Tsirelson's bound for a Bell operator with 6 + 4 observables

Hermitian operators Aᵢ on one system and Bⱼ on another all square to 1. Let E₀ be the least mean of H over all such operators and all states. Does the bound for numbers ±1 still hold?
  (a) H = A₁(2B₁ + 2B₂ + 2B₃) + A₂(B₁ + B₂ + 2B₃ + B₄) + A₃(2B₁ − B₃) + A₄(2B₁ − 2B₃ − B₄) + A₅(2B₁ + B₃ + B₄) + A₆(2B₂ + 2B₄)
  (b) H = A₁(B₁ + 2B₂ + 3B₃) + A₂(B₁ + 3B₂ − 2B₃ + 3B₄) + A₃(3B₁ + B₃) + A₄(2B₁ + B₃ − 3B₄) + A₅(B₁ − 2B₃ − 2B₄) + A₆(2B₂ − 3B₄)
  (c) H = A₁(B₁ + B₂ + B₃) + A₂(B₁ + B₂ − B₃ − B₄) + A₃(B₁ + B₃) + A₄(B₁ + B₃ − B₄) + A₅(B₁ + B₃ + B₄) + A₆(B₂ + B₄)

Bounds are rounded outwards (lower ones down, upper ones up). Percentages come from the rounded numbers as printed.

(a) Write H = Σ AᵢCᵢ. With numbers ±1, the best A's give −Σ|Cᵢ|, and B₁ = 1 loses nothing. The signs of the B's give Σ|Cᵢ| = 21 for ++++, 13 for +++−, 15 for ++−+, 11 for ++−−, 11 for +−++, 11 for +−+−, 11 for +−−+, 17 for +−−−. So classically H ≥ −21.

For operators, with braces for anticommutators,
  C₁² = 12 + 4{B₁, B₂} + 4{B₁, B₃} + 4{B₂, B₃}
  C₂² = 7 + {B₁, B₂} + 2{B₁, B₃} + {B₁, B₄} + 2{B₂, B₃} + {B₂, B₄} + 2{B₃, B₄}
  C₃² = 5 − 2{B₁, B₃}
  C₄² = 9 − 4{B₁, B₃} − 2{B₁, B₄} + 2{B₃, B₄}
  C₅² = 6 + 2{B₁, B₃} + 2{B₁, B₄} + {B₃, B₄}
  C₆² = 8 + 4{B₂, B₄}
Weights are chosen roughly in proportion to 1/√⟨Cᵢ²⟩ at a numerical minimum of ⟨H⟩. The anticommutators cancel or fit into squares: W = 2C₁² + 2C₂² + 6C₃² + 4C₄² + 3C₅² + 3C₆² = 146 + 10{B₁, B₂} − 10{B₁, B₃} + 12{B₂, B₃} + 14{B₂, B₄} + 15{B₃, B₄} = 234 − [(2/3)(3B₁ − 5B₂ + 5B₃)² + (7/3)(2B₂ + B₃ − 3B₄)² + 8(B₃ − B₄)²] ≤ 234. As ⟨AᵢCᵢ⟩² ≤ ⟨Cᵢ²⟩, Cauchy–Schwarz gives ⟨H⟩² ≤ (1/2 + 1/2 + 1/6 + 1/4 + 1/3 + 1/3)·234 = 975/2, and E₀ ≥ −5√78/2 ≥ −22.0795.

In a singlet, spin components along unit vectors a and b have the mean product −a·b, so an Aᵢ along Cᵢ gives minus its length. With Pauli matrices Z and X, take B₁ = Z, B₂ = (4/5)Z + (3/5)X, B₃ = (3/5)Z + (4/5)X, B₄ = (3/5)Z + (4/5)X. Then
  C₁ = (24/5)Z + (14/5)X, of length 2√193/5
  C₂ = (18/5)Z + 3X, of length 3√61/5
  C₃ = (7/5)Z − (4/5)X, of length √65/5
  C₄ = (1/5)Z − (12/5)X, of length √145/5
  C₅ = (16/5)Z + (8/5)X, of length 8√5/5
  C₆ = (14/5)Z + (14/5)X, of length 14√2/5
and ⟨H⟩ ≤ −21.8014, which breaks the classical bound.

Hence −22.0795 ≤ E₀ ≤ −21.8014, a gap of 35% of the trial state's violation of the classical bound (21.8014 − 21 = 0.8014).

(b) The signs of the B's give Σ|Cᵢ| = 19 for ++++, 23 for +++−, 15 for ++−+, 19 for ++−−, 15 for +−++, 21 for +−+−, 17 for +−−+, 19 for +−−−. So classically H ≥ −23.

For operators,
  C₁² = 14 + 2{B₁, B₂} + 3{B₁, B₃} + 6{B₂, B₃}
  C₂² = 23 + 3{B₁, B₂} − 2{B₁, B₃} + 3{B₁, B₄} − 6{B₂, B₃} + 9{B₂, B₄} − 6{B₃, B₄}
  C₃² = 10 + 3{B₁, B₃}
  C₄² = 14 + 2{B₁, B₃} − 6{B₁, B₄} − 3{B₃, B₄}
  C₅² = 9 − 2{B₁, B₃} − 2{B₁, B₄} + 4{B₃, B₄}
  C₆² = 13 − 6{B₂, B₄}
Then W = C₁² + C₂² + C₃² + C₄² + 2C₅² + C₆² = 92 + 5{B₁, B₂} + 2{B₁, B₃} − 7{B₁, B₄} + 3{B₂, B₄} − {B₃, B₄} = 116 − [(1/2)(−5B₁ + 2B₂ − 3B₄)² + (1/2)(−B₁ + 2B₃ + B₄)² + (B₁ − B₃)²] ≤ 116. So ⟨H⟩² ≤ (1 + 1 + 1 + 1 + 1/2 + 1)·116 = 638, and E₀ ≥ −√638 ≥ −25.2587.

Take B₁ = Z, B₂ = (4/5)Z + (3/5)X, B₃ = (3/5)Z − (4/5)X, B₄ = −(12/13)Z + (5/13)X. Then
  C₁ = (22/5)Z − (6/5)X, of length 2√130/5
  C₂ = −(37/65)Z + (296/65)X, of length 37√65/65
  C₃ = (18/5)Z − (4/5)X, of length 2√85/5
  C₄ = (349/65)Z − (127/65)X, of length √137930/65
  C₅ = (107/65)Z + (54/65)X, of length √85/5
  C₆ = (284/65)Z + (3/65)X, of length √80665/65
and ⟨H⟩ ≤ −24.7648, which breaks the classical bound.

Hence −25.2587 ≤ E₀ ≤ −24.7648, a gap of 28% of the trial state's violation of the classical bound (24.7648 − 23 = 1.7648).

(c) The signs of the B's give Σ|Cᵢ| = 11 for ++++, 11 for +++−, 7 for ++−+, 7 for ++−−, 9 for +−++, 9 for +−+−, 3 for +−−+, 7 for +−−−. So classically H ≥ −11.

For operators,
  C₁² = 3 + {B₁, B₂} + {B₁, B₃} + {B₂, B₃}
  C₂² = 4 + {B₁, B₂} − {B₁, B₃} − {B₁, B₄} − {B₂, B₃} − {B₂, B₄} + {B₃, B₄}
  C₃² = 2 + {B₁, B₃}
  C₄² = 3 + {B₁, B₃} − {B₁, B₄} − {B₃, B₄}
  C₅² = 3 + {B₁, B₃} + {B₁, B₄} + {B₃, B₄}
  C₆² = 2 + {B₂, B₄}
Then W = 3C₁² + 5C₂² + 4C₃² + 4C₄² + 4C₅² + 6C₆² = 73 + 8{B₁, B₂} + 10{B₁, B₃} − 5{B₁, B₄} − 2{B₂, B₃} + {B₂, B₄} + 5{B₃, B₄} = 109 − [(1/3)(5B₁ − B₂ − 5B₃ + 3B₄)² + (1/15)(−5B₁ + B₂ + 5B₃)² + 6(B₁ − B₂)² + (3/5)B₂²] ≤ 109. So ⟨H⟩² ≤ (1/3 + 1/5 + 1/4 + 1/4 + 1/4 + 1/6)·109 = 3161/20, and E₀ ≥ −12.5718.

Take B₁ = Z, B₂ = Z, B₃ = (4/5)Z + (3/5)X, B₄ = X. Then
  C₁ = (14/5)Z + (3/5)X, of length √205/5
  C₂ = (6/5)Z − (8/5)X, of length 2
  C₃ = (9/5)Z + (3/5)X, of length 3√10/5
  C₄ = (9/5)Z − (2/5)X, of length √85/5
  C₅ = (9/5)Z + (8/5)X, of length √145/5
  C₆ = Z + X, of length √2
and ⟨H⟩ ≤ −12.4273, which breaks the classical bound.

Hence −12.5718 ≤ E₀ ≤ −12.4273, a gap of 10% of the trial state's violation of the classical bound (12.4273 − 11 = 1.4273).